One electron in F₄H₄³⁹⁺, with neighbouring nuclei 0.8 bohr apart

Nuclei of charges 9, 9, 9, 9, 1, 1, 1 and 1 are fixed on one and then the other inscribed tetrahedron of a cube of edge 0.8 bohr. In atomic units and in the continuum, an electron has h = −∇²/2 − Σ Zₖ/rₖ. Bound its lowest level E.

Final and intermediate bounds are rounded outwards (lower ones down, upper ones up), with their coefficients rounded in the safe direction and distances between nuclei down. Gaps come from the printed bounds.

1. The united atom. With kinetic shares 9/40, 9/40, 9/40, 9/40, 1/40, 1/40, 1/40, 1/40, h is an average of atoms of charge 40, so E ≥ −40²/2 = −800.

2. A ball around each nucleus. For any vector field F, −∇² ≥ div F − F². Take F outward, of size Z(1 − x²) with x = r/a, in disjoint balls of radius a, and zero outside. In a ball that leaves the potential −W, with W ≤ Z²(1 − x²)²/2 + 2Zx/a + Σ Zₖ/(dₖ − ax), summed over the other nuclei at distances dₖ. That sum is convex, so it lies below its chord. The resulting quartic is convex for x ≥ 0.6, and below that x² − x⁴/2 ≥ 0.82x². Outside the balls the attraction is harmonic, so it peaks on a surface, where it's below W. Hence E ≥ −max W.
Nuclei 1, 2, 3 and 4, a = 0.44: the chord runs from 3/0.8 + 27/1.131 + 1/1.385 ≤ 28.35 to 3/0.36 + 27/0.691 + 1/0.945 ≤ 48.47, so
W ≤ 68.85 + 61.03x − 81x² + 81x⁴/2 ≤ max(68.85 + 61.03²/(4·66.42), 89.38) = 89.38.
Nuclei 5, 6, 7 and 8, a = 0.36: the chord runs from 27/0.8 + 3/1.131 + 9/1.385 ≤ 42.91 to 27/0.44 + 3/0.771 + 9/1.025 ≤ 74.04, so
W ≤ 43.41 + 36.69x − x² + x⁴/2 ≤ max(43.41 + 0.6·36.69 − 0.36·0.82, 79.6) = 79.6.
So E ≥ −89.38.

3. A trial state. Put e^(−s) at nucleus 1, with s = 9r. Its kinetic energy is (1/2)·9², and its potential is 9·v(s), with v = 1/s − (1/s + 1)e^(−2s).
Charge 9 at the centre: v = 1.
Charge 3 at distance 0.8: s = 7.2 and v ≥ 0.13888.
Charge 27 at distance 0.8√2: s ≤ 10.183 and v ≥ 0.098202.
Charge 1 at distance 0.8√3: s ≤ 12.471 and v ≥ 0.080186.
So E ≤ (1/2)·9² − 9·(9 + 3·0.13888 + 27·0.098202 + 0.080186) ≤ −68.83.

Result: −89.38 ≤ E ≤ −68.83. Relative to the trial state's total binding, 68.83, the gaps are 1062% (united atom) and 29.9% (balls). The nuclei repel by 108/0.8 + 492/(0.8√2) + 36/(0.8√3) ≥ 595.85, so the total is at least 506.47, above the −81/2 of separated nuclei.

Second case. Nuclei of charges 9, 9, 9, 9, 1, 1, 1 and 1 are fixed on one and then the other inscribed tetrahedron of a cube of edge 2 bohr.

1. The united atom. As in the last case.

2. A ball around each nucleus.
Nuclei 1, 2, 3 and 4, a = 1.1: the chord runs from 3/2 + 27/2.828 + 1/3.464 ≤ 11.34 to 3/0.9 + 27/1.728 + 1/2.364 ≤ 19.39, so
W ≤ 51.84 + 24.42x − 81x² + 81x⁴/2 ≤ max(51.84 + 24.42²/(4·66.42), 35.76) ≤ 54.09.
Nuclei 5, 6, 7 and 8, a = 0.9: the chord runs from 27/2 + 3/2.828 + 9/3.464 ≤ 17.16 to 27/1.1 + 3/1.928 + 9/2.564 ≤ 29.62, so
W ≤ 17.66 + 14.69x − x² + x⁴/2 ≤ max(17.66 + 0.6·14.69 − 0.36·0.82, 31.85) = 31.85.
So E ≥ −54.09.

3. A trial state. Put e^(−s) at nucleus 1, with s = 9r. Its kinetic energy is (1/2)·9², and its potential is 9·v(s), with v = 1/s − (1/s + 1)e^(−2s).
Charge 9 at the centre: v = 1.
Charge 3 at distance 2: s = 18 and v ≥ 0.055555.
Charge 27 at distance 2√2: s ≤ 25.456 and v ≥ 0.039283.
Charge 1 at distance 2√3: s ≤ 31.177 and v ≥ 0.032074.
So E ≤ (1/2)·9² − 9·(9 + 3·0.055555 + 27·0.039283 + 0.032074) ≤ −51.83.

Result: −54.09 ≤ E ≤ −51.83. Relative to the trial state's total binding, 51.83, the gaps are 1444% (united atom) and 4.4% (balls). The nuclei repel by 108/2 + 492/(2√2) + 36/(2√3) ≥ 238.34, so the total is at least 184.25, above the −81/2 of separated nuclei.

Third case. Nuclei of charges 9, 9, 9, 9, 1, 1, 1 and 1 are fixed on one and then the other inscribed tetrahedron of a cube of edge 3 bohr.

1. The united atom. As in the last case.

2. A ball around each nucleus.
Nuclei 1, 2, 3 and 4, a = 1.65: the chord runs from 3/3 + 27/4.242 + 1/5.196 ≤ 7.558 to 3/1.35 + 27/2.592 + 1/3.546 ≤ 12.93, so
W ≤ 48.058 + 16.29x − 81x² + 81x⁴/2 ≤ max(48.058 + 16.29²/(4·66.42), 23.848) ≤ 49.06.
Nuclei 5, 6, 7 and 8, a = 1.35: the chord runs from 27/3 + 3/4.242 + 9/5.196 ≤ 11.44 to 27/1.65 + 3/2.892 + 9/3.846 ≤ 19.75, so
W ≤ 11.94 + 9.792x − x² + x⁴/2 ≤ max(11.94 + 0.6·9.792 − 0.36·0.82, 21.232) ≤ 21.24.
So E ≥ −49.06.

3. A trial state. Put e^(−s) at nucleus 1, with s = 9r. Its kinetic energy is (1/2)·9², and its potential is 9·v(s), with v = 1/s − (1/s + 1)e^(−2s).
Charge 9 at the centre: v = 1.
Charge 3 at distance 3: s = 27 and v ≥ 0.037037.
Charge 27 at distance 3√2: s ≤ 38.184 and v ≥ 0.026188.
Charge 1 at distance 3√3: s ≤ 46.766 and v ≥ 0.021383.
So E ≤ (1/2)·9² − 9·(9 + 3·0.037037 + 27·0.026188 + 0.021383) ≤ −48.05.

Result: −49.06 ≤ E ≤ −48.05. Relative to the trial state's total binding, 48.05, the gaps are 1565% (united atom) and 2.1% (balls). The nuclei repel by 108/3 + 492/(3√2) + 36/(3√3) ≥ 158.89, so the total is at least 109.83, above the −81/2 of separated nuclei.